A one-dimensional mixture of three Bose gases and one Fermi gas with contact repulsion

Spinless particles fill an infinite line, with ħ = 1, total density 1 and pair potentials λc δ(x − x′). We bound the ground-state energy per particle, E, at λ = 0.05, 0.2, 1 and 10.

Species | Density | Mass | c with A | c with B | c with C | c with D
A (boson) | 0.3 | 1 | 4 | 2 | 4 | 0
B (boson) | 0.2 | 2 | 2 | 3 | 1 | 2
C (boson) | 0.4 | 2 | 4 | 1 | 4 | 3
D (fermion) | 0.1 | 2 | 0 | 2 | 3 | –

Bounds on E and e(γ) are rounded outwards (lower ones down, upper ones up). Gaps come from the printed numbers.

A Lieb–Liniger gas of density n, inverse mass μ and coupling g has the energy density μn³e(γ)/2, with γ = g/(μn). Here e rises from γ at weak coupling to π²/3, and is enclosed from its integral equation, at the unrounded γ. The lowest state of any symmetry is bosonic, so this is a lower bound for any set of species that share μ and g. Split H into such pieces, where the μ's of those that hold a species add to at most its 1/mass, and the g's of those that hold a pair to at most its λc. The pieces' energies add to a lower bound. Like fermions never meet, so their coupling counts as ∞.

λ | Piece | n | μ | g | γ | e(γ) ≥ | Energy
0.05 | ABC | 0.9 | 0.15 | 0.05 | 0.370 | 0.2835 | 0.01550
0.05 | AC | 0.7 | 0.348 | 0.15 | 0.616 | 0.4349 | 0.02596
0.05 | BD | 0.3 | 0.348 | 0.1 | 0.958 | 0.6183 | 0.00290
0.05 | D | 0.1 | 0.152 | ∞ | ∞ | 3.289 | 0.00025
So E ≥ 0.0446. Unused coupling: AB 0.05, CD 0.15.
0.2 | ABC | 0.9 | 0.15 | 0.2 | 1.48 | 0.8546 | 0.04673
0.2 | AC | 0.7 | 0.345 | 0.6 | 2.48 | 1.207 | 0.07142
0.2 | BD | 0.3 | 0.345 | 0.4 | 3.86 | 1.556 | 0.00725
0.2 | D | 0.1 | 0.155 | ∞ | ∞ | 3.289 | 0.00025
So E ≥ 0.1256. Unused coupling: AB 0.2, CD 0.6.
1 | ABC | 0.9 | 0.22 | 1 | 5.05 | 1.777 | 0.1425
1 | AB | 0.5 | 0.277 | 0.84 | 6.06 | 1.927 | 0.0334
1 | AC | 0.7 | 0.277 | 2.03 | 10.5 | 2.342 | 0.1113
1 | A | 0.3 | 0.226 | 0.13 | 1.92 | 1.021 | 0.0031
1 | B | 0.2 | 0.003 | 1.16 | 1930 | 3.283 | 0.00004
1 | C | 0.4 | 0.003 | 0.97 | 808 | 3.273 | 0.0003
1 | D | 0.1 | 0.5 | ∞ | ∞ | 3.289 | 0.0008
So E ≥ 0.291. Unused coupling: AB 0.16, AC 0.97, BD 2, CD 3.
10 | ABC | 0.9 | 0.5 | 10 | 22.2 | 2.7730 | 0.50538
10 | A | 0.3 | 0.5 | 30 | 200 | 3.2250 | 0.02177
10 | D | 0.1 | 0.5 | ∞ | ∞ | 3.2898 | 0.00082
So E ≥ 0.527. Unused coupling: AB 10, AC 30, BB 20, BD 20, CC 30, CD 30.

From above, a group of species shares one Lieb–Liniger wavefunction, with μ averaged over its particles and g over its pairs. Groups that overlap are independent, and add the mean field λc n n′ for each two of their species. Separate domains divide the line; n is then the density inside one, and its energy is weighted by its share.

λ | Group | Domain (share) | n | μ | g | γ | e(γ) ≤ | Energy
0.05 | A | 1 (0.43) | 30/43 | 1 | 0.2 | 0.287 | 0.2269 | 0.01657
0.05 | D | 1 (0.43) | 10/43 | 0.5 | ∞ | ∞ | 3.290 | 0.00445
0.05 | B | 2 (0.57) | 20/57 | 0.5 | 0.15 | 0.855 | 0.5661 | 0.00348
0.05 | C | 2 (0.57) | 40/57 | 0.5 | 0.2 | 0.570 | 0.4082 | 0.02010
Mean field adds 0.00702, so E ≤ 0.0517.
0.2 | A | 1 (0.41) | 30/41 | 1 | 0.8 | 1.09 | 0.6841 | 0.05494
0.2 | D | 1 (0.41) | 10/41 | 0.5 | ∞ | ∞ | 3.290 | 0.00489
0.2 | B | 2 (0.59) | 20/59 | 0.5 | 0.6 | 3.54 | 1.485 | 0.00853
0.2 | C | 2 (0.59) | 40/59 | 0.5 | 0.8 | 2.36 | 1.170 | 0.05378
Mean field adds 0.02712, so E ≤ 0.1493.
1 | A | 1 (0.41) | 30/41 | 1 | 4 | 5.47 | 1.843 | 0.1480
1 | D | 1 (0.41) | 10/41 | 0.5 | ∞ | ∞ | 3.290 | 0.0049
1 | B | 2 (0.59) | 20/59 | 0.5 | 3 | 17.7 | 2.663 | 0.0153
1 | C | 2 (0.59) | 40/59 | 0.5 | 4 | 11.8 | 2.424 | 0.1114
Mean field adds 0.1356, so E ≤ 0.416.
10 | A | 1 (0.39) | 10/13 | 1 | 40 | 52.0 | 3.0512 | 0.2708
10 | D | 1 (0.39) | 10/39 | 0.5 | ∞ | ∞ | 3.2899 | 0.0054
10 | BC | 2 (0.61) | 60/61 | 0.5 | 230/9 | 52.0 | 3.0510 | 0.4428
So E ≤ 0.719.

Method | λ = 0.05 | λ = 0.2 | λ = 1 | λ = 10
E ≥, pieces of one species (0.04 s per λ) | 0.0190 | 0.0470 | 0.083 | 0.102
E ≥, pieces of up to two species (0.08 s) | 0.0393 | 0.1090 | 0.240 | 0.364
E ≥, pieces of up to three species (0.1 s) | 0.0446 | 0.1256 | 0.291 | 0.527
E ≥, pieces of up to four species (0.1 s) | 0.0446 | 0.1256 | 0.291 | 0.527
E ≤, all independent | 0.0611 | 0.2151 | 0.924 | 8.503
E ≤, one group | 1.0693 | 1.0693 | 1.070 | 1.070
E ≤, all apart | 0.0947 | 0.2572 | 0.620 | 0.970
E ≤, best grouping | 0.0517 | 0.1493 | 0.416 | 0.719
best gap/upper bound | 14% | 16% | 30% | 27%